Stretching zero-point energy of tetrafluoroethylene

Consider the 5 bonds of tetrafluoroethylene (SMILES FC(F)=C(F)F), leaving out all other motion: 1, 2, 3 and 4 are C–F (1.317 Å, a = 2.12 Å⁻¹); 5 is C–C (1.332 Å, a = 1.84 Å⁻¹). With Δrᵢ a bond's extension and aᵢ its Morse parameter, let xᵢ = aᵢΔrᵢ ∈ ℝ, pᵢ = −i∂/∂xᵢ and yᵢ = 1 − exp(−xᵢ). Wilson's kinetic matrix and B3LYP/def2-SVP force constants, rounded and without couplings under 0.4%, give symmetric matrices g and f. In cm⁻¹, H = p·gp + y·fy, with

p·gp = 10.3(p₁² + p₂² + p₃² + p₄²) + 9.51p₅² − 5(p₁p₄ + p₂p₃) − 6(p₁p₅ + p₂p₅ + p₃p₅ + p₄p₅),
y·fy = 41800(y₁² + y₂² + y₃² + y₄²) + 76800y₅² + 2900(y₁y₂ + y₃y₄) + 3100(y₁y₃ + y₂y₄) + 8000(y₁y₄ + y₂y₃) + 4100(y₁y₅ + y₂y₅ + y₃y₅ + y₄y₅).

Bound its lowest eigenvalue E. All claims are about this model, not about experiment.

Bounds, including any figure marked "at least", are rounded outwards (lower ones down, upper ones up); within lower bounds, ε and d·η/2 are rounded up, while the full N is shrunk slightly. The percentages below come from the printed numbers.

Uncoupled, each bond would be a Morse oscillator with energy √(gᵢᵢfᵢᵢ) − gᵢᵢ/4, in all 4·653.580 + 852.238 = 3466.558. Since |2gᵢⱼpᵢpⱼ| ≤ ε(gᵢᵢpᵢ² + gⱼⱼpⱼ²) for ε = |gᵢⱼ|/√(gᵢᵢgⱼⱼ), and likewise for f, paying for the cross terms leaves the shares (0.453, 0.453, 0.453, 0.453, −0.216) of the gᵢᵢ and (0.794, 0.794, 0.794, 0.794, 0.852) of the fᵢᵢ. With a share that is negative, this way of separating the bonds gives no useful bound.

Completing a square with any vector field F(x) gives p·gp ≥ div F − F·g⁻¹F. Take F = N(y − η) for a matrix N with diagonal d, so that div F = Σdᵢ(1 − yᵢ), and put η = f⁻¹d/2. What remains is a quadratic form, and

E ≥ tr N − d·η/2 whenever f − Nᵀg⁻¹N ⪰ 0.

For N = diag(413.6, 413.6, 413.6, 413.6, 341.4) that matrix has the pivots 19000, 18300, 16200, 13700, 98.5, and E ≥ 1995.8 − 3.75. The choice N = √(gf) makes the matrix vanish. Its trace is half the sum of the harmonic frequencies 793.8, 1155.6, 1389.3, 1393.0, 1901.9, which before their rounding is at least 3316.78. It has d = (628.28, 628.28, 628.28, 628.28, 803.65) and η = (0.00625, 0.00625, 0.00625, 0.00625, 0.00457), whose unrounded values give d·η/2 ≤ 9.69. A rounded version that passes the test exactly is N = [628.27, −8.86, −7.94, −67.3, −159.08; −8.86, 628.27, −67.3, −7.94, −159.08; −7.94, −67.3, 628.27, −8.86, −159.08; −67.3, −7.94, −8.86, 628.27, −159.08; −94.15, −94.15, −94.15, −94.15, 803.64], which gives 3307.03.

From above, take the product of exp(−bᵢ(1 − mᵢ)xᵢ + bᵢyᵢ), with b = (63.7, 63.7, 63.7, 63.7, 89.86) and means ⟨y⟩ = m = (0.00652, 0.00652, 0.00652, 0.00652, 0.00487). Its energy is 1728.87 (kinetic) + 1729.10 (variances) + 10.64 (m·fm). Ritz's method multiplies it by polynomials in y. Each distance below is to the best opposite bound, 3307.09 or 3307.58, relative to the anharmonic correction 9.69.

method | bound | distance | time
N diagonal | ≥ 1992.05 | 13600% | 30 ms
N on bonds that meet (17 entries) | ≥ 3293.4 | 146% | 30 ms
N full (25 entries) | ≥ 3307.09 | 5.1% | 7 ms
degree 0 (1 function) | ≤ 3468.7 | 1670% | 40 ms
degree 2 (21 functions) | ≤ 3330.5 | 242% | 30 ms
degree 4 (126 functions) | ≤ 3311.4 | 44% | 40 ms
degree 6 (462 functions) | ≤ 3308.3 | 12% | 50 ms
degree 8 (1287 functions) | ≤ 3307.70 | 6.3% | 80 ms
degree 12 (6188 functions) | ≤ 3307.58 | 5.1% | 300 ms

So 3307.09 ≤ E ≤ 3307.58 for tetrafluoroethylene, and the uncoupled value is too high by at least 150.

Forcing some entries of N to zero, and maximizing its trace again, shows what the 4 kinds of pair with the largest |NᵢⱼNⱼᵢ| are worth; the loss is the fall in the lower bound. Couplings are relative to the geometric mean of the diagonal, and the correlation of the y's is the Ritz state's.

pairs | bonds | in g | in f | correlation | loss
(1,5) (2,5) (3,5) (4,5) | C–F, C–C | −0.303 | 0.036 | −0.184 | 500
(1,4) (2,3) | C–F, C–F | −0.243 | 0.096 | −0.189 | 250
(1,2) (3,4) | C–F, C–F | 0 | 0.035 | −0.031 | 13
(1,3) (2,4) | C–F, C–F | 0 | 0.037 | −0.032 | 10

Gaps and ratios use the printed bounds unless stated. Intermediate decimals and uncertified values are each rounded from full precision. The final lower bound is that of the full N, kept to eight decimals. The rounded N that is printed proves less.